One qubit and two modes with anisotropic and transverse coupling

With Pauli matrices X, Y, Z and untruncated oscillators a and b, in units of a's quantum,
H = 0.5Z + a†a + 2b†b + [(X − 0.5iY)a† + h.c.] + 0.4X(b + b†).
Bound the ground energy E from below, by sums of squares and by constraints on the ground state's moments.

Bounds are rounded outwards (lower ones down, upper ones up). Gaps and percentages come from the printed numbers, unless stated otherwise.

H is real and commutes with Z(−1)^(a†a + b†b). A Ritz state with up to 10 quanta gives E ≤ −1.2292903, which is S ≈ 0.729 below the uncoupled level at −0.500. Dropping the squares A†A with A = X − 0.5iY + a and 2A†A with A = 0.2X + b leaves −1.33 − 0.5Z, so E ≥ −1.8300, a gap of 0.82 S.

Any other squares A†A may be dropped too, if what remains acts on the qubit alone. Letting A combine a, a†, b, b† and qubit operators of the same symmetry gives −1.4659, closing 61% of that gap. Further terms in A, the best pair first:
Za and Za†: −1.2670, 94% closed (in their place, the pair with Zb would reach about −1.4461).

Pruned and rounded, such a certificate is H = R + Σ Qᵢⱼvᵢ†vⱼ, with Q positive semidefinite and given by its lower triangle:
v = (X, iY, a, a†, b, Za, Za†),
Q = [0.615; −0.188, 0.535; 0.425, −0.175, 0.437; 0.075, 0.075, 0, 0.063; 0.4, 0, 0, 0, 2; −0.175, 0.425, −0.062, 0, 0, 0.437; 0.075, 0.075, 0, 0.062, 0, 0, 0.063].
Expanding reproduces H's terms with oscillators, here up to adjoints:
Xa: 0.425 + 0.075 + 0.425 + 0.075 = 1
iYa: 0.175 + 0.075 + 0.175 + 0.075 = 0.5
Xb: 0.4
a†a: 0.437 + 0.063 + 0.437 + 0.063 = 1
b†b: 2
Za†a: −2·0.062 + 2·0.062 = 0
What remains is R = −1.276, so E ≥ −1.276. This short version closes 92% of the first gap.

Allowing every A that is linear in the oscillators is the same as minimizing ⟨H⟩ over moments of degree 2 with all ⟨A†A⟩ ≥ 0, and gives −1.2659. An eigenstate also has ⟨[H, O]⟩ = 0, which that optimum violates. Of the most violated cases, these four gain most, with shares from unrounded bounds:
[H, Xa] = −1 − 0.5Z − Xa + iYa + Za² − Za†a has the mean 0.17. Imposed alone, it closes 24% of what is left.
[H, iYa] = −0.5 − Z + Xa − iYa − 2(Za² + Za†a) − 0.8(Zab + Zb†a) has the mean −0.16. Imposed alone, it closes 2.8% of what is left.
[H, Xb] = −0.4 − 2Xb + iYb + Zab − Za†b has the mean 0.034. Imposed alone, it closes 1.1% of what is left.
[H, iYb] = −0.4Z + Xb − 2iYb − 2(Zab + Za†b) − 0.8(Zb² + Zb†b) has the mean −0.038. Imposed alone, it closes under 1% of what is left.
A ground state has ⟨O†[H, O]⟩ ≥ 0 as well, since O cannot lower its energy. The cases that limit the fourth moments are
O = a²: ⟨2Xa†²a − iYa†²a + 2a†²a²⟩ ≤ 0.
O = ab: ⟨0.4Xa†b†a + Xa†b†b − 0.5iYa†b†b + 3a†b†ab⟩ ≤ 0.
O = b²: ⟨0.8Xb†²b + 4b†²b²⟩ ≤ 0.

In the table O runs over the products whose commutator fits the degree, and ⟨Oᵢ†[H, Oⱼ]⟩ is a positive matrix.
constraints | moments | lower bound | gap/S | time
degree 2: squares | 17 | −1.2659 | 0.050 | 10 ms
and [H, O] | 17 | −1.2561 | 0.037 | 10 ms
and O†[H, O] | 17 | −1.2561 | 0.037 | 20 ms
degree 4: squares alone | 75 | −1.2659 | 0.050 | 50 ms
and O†[H, O] for O = a², ab, b² | 75 | −1.2326 | 0.0045 | 40 ms
and [H, O] | 75 | −1.2305 | 0.0017 | 50 ms
and O†[H, O] | 75 | −1.2292978 | 1.0e-5 | 90 ms
Squares of degree 4 alone gain nothing, as their quartic terms cannot cancel. The solver's residuals are bounded with the ground state's ‖aᵏψ‖ ≤ 1.5ᵏ and ‖bᵏψ‖ ≤ 0.2ᵏ, which follow from taking those powers for O. Maximizing ⟨H⟩ under the last row's constraints gives E ≤ −1.213 with no trial state.

With ⟨H⟩ held below the Ritz bound, the sixth row encloses these moments of the equal mixture of ground states:
moment | first row's optimum (uncertified) | proved
⟨Z⟩ | 0.003 | [−0.051, −0.043]
⟨Xa⟩ | −0.940 | [−0.871, −0.867]
⟨iYa⟩ | −0.262 | [−0.226, −0.218]
⟨Xb⟩ | −0.186 | [−0.1787, −0.1779]
⟨a²⟩ | 0.809 | [0.755, 0.761]
⟨a†a⟩ | 0.953 | [0.828, 0.834]
⟨b†b⟩ | 0.035 | [0.0328, 0.0334]